Pairing of 8 active neutrons in orbits of a spherical Nilsson potential: quasi-spin bounds

Above a frozen core, the model keeps seven levels (0g7/2, 2s1/2, 1d3/2, 0h11/2, 1f7/2, 0h9/2, 2p3/2) at ε = 0, 1, 1.4, 2.5, 6.5, 7.8, 9.1 MeV, with room for Ω = 4, 1, 2, 6, 4, 5, 2 time-reversed pairs. All 8 neutrons are paired (seniority 0). With p_j pairs in level j, and S₊ = Σ S_j₊ creating a pair in any state,
H = 2 p₂ + 2.8 p₃ + 5 p₄ + 13 p₅ + 15.6 p₆ + 18.2 p₇ − G S₊S₋, G = 2 MeV.
Bound the lowest energy E in this sector.

Bounds are rounded outwards (lower ones down, upper ones up), and the terms that go into them to the safe side. Gaps come from the printed numbers, unless stated otherwise.

The levels are quasi-spins 2, 1/2, 1, 3, 2, 5/2, 1, with S_j₊S_j₋ = p_j(Ω_j − p_j + 1). The Fermi sea p = (4, 0, 0, 0, 0, 0, 0) gives E ≤ 0 − 2·(4·1) = −8. The total quasi-spin is ≤ 12, so its Casimir gives S₊S₋ ≤ 4·21 = 84 and E ≥ 0 − 2·84 = −168. The state φ that attains 84 fills each level to 1/6, and has energy (1/6)·204 − 168 ≤ −134.0.

Cauchy–Schwarz. With weights w = 0.202, 0.048, 0.094, 0.254, 0.152, 0.181, 0.069 of sum 1, S₊S₋ ≤ Σ S_j₊S_j₋/w_j, so H ≥ Σ f_j(p_j) with convex f_j:
f₁ = −(2/0.202) p(5 − p), increments −39.6, −19.8, 0, 19.8
f₂ = 2 p − (2/0.048) p(2 − p), increments −39.7
f₃ = 2.8 p − (2/0.094) p(3 − p), increments −39.8, 2.8
f₄ = 5 p − (2/0.254) p(7 − p), increments −42.2, −26.5, −10.7, 5.0, 20.7, 36.5
f₅ = 13 p − (2/0.152) p(5 − p), increments −39.6, −13.3, 13.0, 39.3
f₆ = 15.6 p − (2/0.181) p(6 − p), increments −39.6, −17.5, 4.6, 26.6, 48.7
f₇ = 18.2 p − (2/0.069) p(3 − p), increments −39.8, 18.2
The 4 smallest increments end at −39.7 (next: −39.6) and give p = (0, 1, 1, 1, 0, 0, 1), so E ≥ 0 − 39.67 − 39.76 − 42.25 + 0 + 0 − 39.78 ≥ −161.5.

Schur complement. The state φ draws 4 of 24 places without replacement, so its energy variance is (4·20/23)·[2724.96/24 − (204/24)²] ≤ 143.62. Orthogonal to φ the quasi-spin is ≤ 11, so S₊S₋ ≤ 3·20 and H ≥ 0 − 2·60 = −120. The lower root of (−134 − E)(−120 − E) = 143.62 gives E ≥ −140.88.

Two-level pieces. Write H as a sum of six pieces, each with one step of the spectrum and a share of G, so that E is at least the sum of their minima. With q pairs above level k, a piece is tridiagonal in q, for two quasi-spins that Perron–Frobenius makes maximal.
k | piece | quasi-spins | q | lowest ≥
1 | 2 q − 0.24 S₊S₋ | 2, 10 | 0 to 4 | −13.89
2 | 0.8 q − 0.1 S₊S₋ | 5/2, 19/2 | 0 to 4 | −6.05
3 | 2.2 q − 0.28 S₊S₋ | 7/2, 17/2 | 0 to 4 | −17.86
4 | 8 q − 1.02 S₊S₋ | 13/2, 11/2 | 0 to 4 | −73.20
5 | 2.6 q − 0.26 S₊S₋ | 17/2, 7/2 | 0 to 4 | −19.49
6 | 2.6 q − 0.1 S₊S₋ | 11, 1 | 0 to 2 | −7.96
Piece 1 has diagonal (−0.96, −4.24, −6.56, −7.92, −8.32) and off-diagonal −0.24·(√80, √228, 18, √272). Shifted by 13.89, its pivots are 12.9, 9.29, 5.92, 2.82, 0.0062 > 0.
Piece 2 has diagonal (−0.8, −2, −2.8, −3.2, −3.2) and off-diagonal −0.1·(√152, 18, √408, √320). Shifted by 6.05, its pivots are 5.25, 3.76, 2.39, 1.14, 0.047 > 0.
Piece 6 has diagonal (−7.6, −3.6, 0.8) and off-diagonal −0.1·(√152, √120). Shifted by 7.96, its pivots are 0.360, 0.138, 0.050 > 0.
Summing all six, E ≥ −138.45.

Barta. No off-diagonal element of H is positive, so E is at least the least local energy Hψ/ψ of any ψ > 0. With the amplitude Π x_j^p_j on each placement of the 4 pairs, Hψ/ψ = Σ 2ε_j p_j − G[4 + (Σ p_j/x_j)(Σ (Ω_j − p_j) x_j)]. For x = 1, 0.9524, 0.935, 0.8897, 0.7563, 0.7211, 0.689, the five lowest of the 168 fillings p and the highest are
(0, 0, 0, 0, 0, 4, 0): 62.4 − 2·(4 + 5.54709·17.2849) ≥ −137.362
(0, 1, 2, 1, 0, 0, 0): 12.6 − 2·(4 + 4.313·16.4572) ≥ −137.360
(0, 0, 0, 4, 0, 0, 0): 20 − 2·(4 + 4.4959·16.6105) ≥ −137.359
(0, 0, 0, 0, 0, 2, 2): 67.6 − 2·(4 + 5.6763·17.3491) ≥ −137.358
(3, 1, 0, 0, 0, 0, 0): 2 − 2·(4 + 4.04998·16.2169) ≥ −137.357
(2, 0, 0, 0, 0, 0, 2): 36.4 − 2·(4 + 4.90276·16.7913) ≥ −136.248
So E ≥ −137.362.

The projected BCS state (S₁₊ + 0.95 S₂₊ + 0.94 S₃₊ + 0.89 S₄₊ + 0.76 S₅₊ + 0.72 S₆₊ + 0.69 S₇₊)⁴|0⟩/4! has a squared norm of about 2804, the t⁴ coefficient of (1 + t)⁴ (1 + 0.9025 t) (1 + 0.8836 t)² (1 + 0.7921 t)⁶ (1 + 0.5776 t)⁴ (1 + 0.5184 t)⁵ (1 + 0.4761 t)². It has ⟨p⟩ ≈ 0.888, 0.204, 0.400, 1.09, 0.553, 0.628, 0.232 and, from unrounded values, Σ 2ε_j⟨p_j⟩ ≤ 28.2197 and ⟨S₊S₋⟩ ≥ 82.58145, so E ≤ 28.2197 − 2·82.58145 ≤ −136.943. Barta's least and greatest local energies Hψ/ψ for a converged ψ > 0 (168 components, 30 ms) give −136.945 ≤ E ≤ −136.944, with ⟨p⟩ ≈ 0.887, 0.205, 0.398, 1.10, 0.550, 0.629, 0.231. That upper bound is a gain of 128.944 MeV on the sea, of which this projected state misses 0.00078%.

The column G = 2 gives the gap from each lower bound above to −136.944, as a share of that gain. The other two use their own gains, and retuned, unrounded bounds.
method | G = 0.5 | G = 2 | G = 8 | time
Casimir | 142% | 24% | 5.5% | <1 ms
Cauchy–Schwarz | 31% | 19% | 16% | 90 ms
Schur | 101% | 3.1% | 0.026% | <1 ms
two-level pieces | 21% | 1.2% | 0.065% | 0.2 s
Barta | 6.5% | 0.32% | 0.018% | 50 ms